27 particles with the Coulomb repulsion 1/r in a periodic 2D cell

27 identical classical particles lie in a periodic cell of area 27, which is a rhombus with cos γ = 1/4. They and their images interact by v(r) = 1/r, in a uniform neutralizing background. Enclose e₀, the least value of the energy per particle e.

Bounds, including those on the frustration, are rounded outwards (lower ones down, upper ones up) after allowing for numerical error, which can move even a round value. Gaps come from the printed bounds.

The edges are 5.281, 5.281, and the wave exp(2πik·x) with indices (n₁ n₂) has k² = q/52.285, where q = 2n₁² + 2n₂² − n₁n₂. Take Ewald's split v = s + w with s = erfc(√π r)/r, and let a hat denote the Fourier transform. Then e = b + ½ Σ s(r) + ½ Σ m ŵ(k). The first sum is over a particle's partners and images, averaged over particles, and the second over k ≠ 0, with m = |Σ exp(2πik·x)|²/729. The constant is b = [−ŝ(0) − w(0)]/2 = −2. Both sums are nonnegative, so e₀ ≥ −2.0001.

A Bravais lattice fits if its reciprocal basis has integer indices with determinant ±27. The best found are:
basis | q | first three r (partners) | ½ Σ s | ½ Σ m ŵ | e, at most
(5 3) (4 −3) | 53, 62 | 1.007 (2), 1.089 (2), 1.14 (2) | 0.0211 | 0.0211 | −1.9578
(1 5) (5 −2) | 47, 68 | 0.948 (2), 1.14 (2), 1.173 (2) | 0.0250 | 0.0250 | −1.9500
(2 5) (5 −1) | 48, 57 | 0.958 (2), 1.044 (2), 1.397 (2) | 0.0261 | 0.0261 | −1.9478
(3 −3) (3 6) | 45, 72 | 0.928 (2), 1.173 (4), 1.76 (4) | 0.0272 | 0.0272 | −1.9456
None of 304 numerical descents beats the first.

Following Delsarte and Yudin, move a function g(x) = Σ g_k cos(2πk·x)/27 from the first sum to the second. Both stay nonnegative if g lies below s summed over images and g_k ≥ −ŵ(k), and the bound rises by [g₀ − g(0)]/2. Linear programs find g, and Taylor bounds on boxes prove the inequality. Gaps are relative to the 0.0422 between b and the upper bound. Unused waves have g_k = 0, so their ½ Σ m ŵ is dropped, which is listed for the best trial on the same scale. The relaxed (dual) optimum can give an unused wave an impossible m ≤ −0.002, and the first with k² < 5.5 is named.
q up to | waves | lower bound | gap | dropped | violated | seconds
17 | 26 | −1.9972 | 93% | 50% | m(3 0) = −0.73 | 0.2
32 | 58 | −1.9838 | 62% | 50% | m(4 −1) = −0.31 | 0.4
57 | 94 | −1.9757 | 42% | 23% | m(6 3) = −0.066 | 0.7
113 | 184 | −1.9600 | 5.2% | under 0.1% | m(7 −2) = −0.15 | 0.6
173 | 284 | −1.9592 | 3.3% | under 0.1% | m(8 −4) = −0.016 | 3.1
263 | 424 | −1.9592 | 3.3% | under 0.1% | m(10 −4) = −0.078 | 3.4
So −1.9592 ≤ e₀ ≤ −1.9578.

Some waves of the best certificate, with m averaged over those related by symmetry (uncertified; 0 means zero within the solvers' tolerance):
indices | number | q | k | ŵ | ŵ + g_k | m, relaxed | m, trial
(1 0) | 4 | 2 | 0.196 | 3.19 | 3.22 | 0 | 0
(1 1) | 2 | 3 | 0.240 | 2.29 | 2.31 | 0 | 0
(1 −1) | 2 | 5 | 0.309 | 1.42 | 1.43 | 0 | 0
(4 −1) | 4 | 38 | 0.853 | 0.0382 | 0.0166 | 0 | 0
(3 −3) | 2 | 45 | 0.928 | 0.0216 | 0.0036 | 0 | 0
(5 1) | 4 | 47 | 0.948 | 0.0184 | 0.0016 | 0 | 0
(4 −2) | 4 | 48 | 0.958 | 0.0170 | 0.0016 | 0 | 0
(4 4) | 2 | 48 | 0.958 | 0.0170 | 0.0017 | 0 | 0
(5 2) | 4 | 48 | 0.958 | 0.0170 | 0.0011 | 0 | 0
(5 0) | 4 | 50 | 0.978 | 0.0146 | 0 | 0.066 | 0
(5 3) | 4 | 53 | 1.007 | 0.0115 | 0 | 0.19 | 0.50
(5 −1) | 4 | 57 | 1.044 | 0.00849 | 0 | 0.30 | 0
(4 −3) | 4 | 62 | 1.089 | 0.00582 | 0 | 0.22 | 0.50
(5 4) | 4 | 62 | 1.089 | 0.00582 | 0 | 0.27 | 0
(5 −2) | 4 | 68 | 1.140 | 0.00373 | 0 | 0.088 | 0
(6 1) | 4 | 68 | 1.140 | 0.00373 | 0 | 0.27 | 0.50
(6 2) | 4 | 68 | 1.140 | 0.00373 | 0 | 0.046 | 0
(6 0) | 4 | 72 | 1.173 | 0.00278 | 0 | 0.048 | 0
(6 3) | 4 | 72 | 1.173 | 0.00278 | 0 | 0.041 | 0
(5 5) | 2 | 75 | 1.198 | 0.00224 | 0.00012 | 0 | 0
Over all waves, and from unrounded values, the trial's ½ Σ (ŵ + g_k) m is under 1% of the gap, and its pairs' s − g is the rest.

The infinite triangular crystal has e = −1.96052. This cell provably frustrates it, by between 0.0013 and 0.0028 per particle.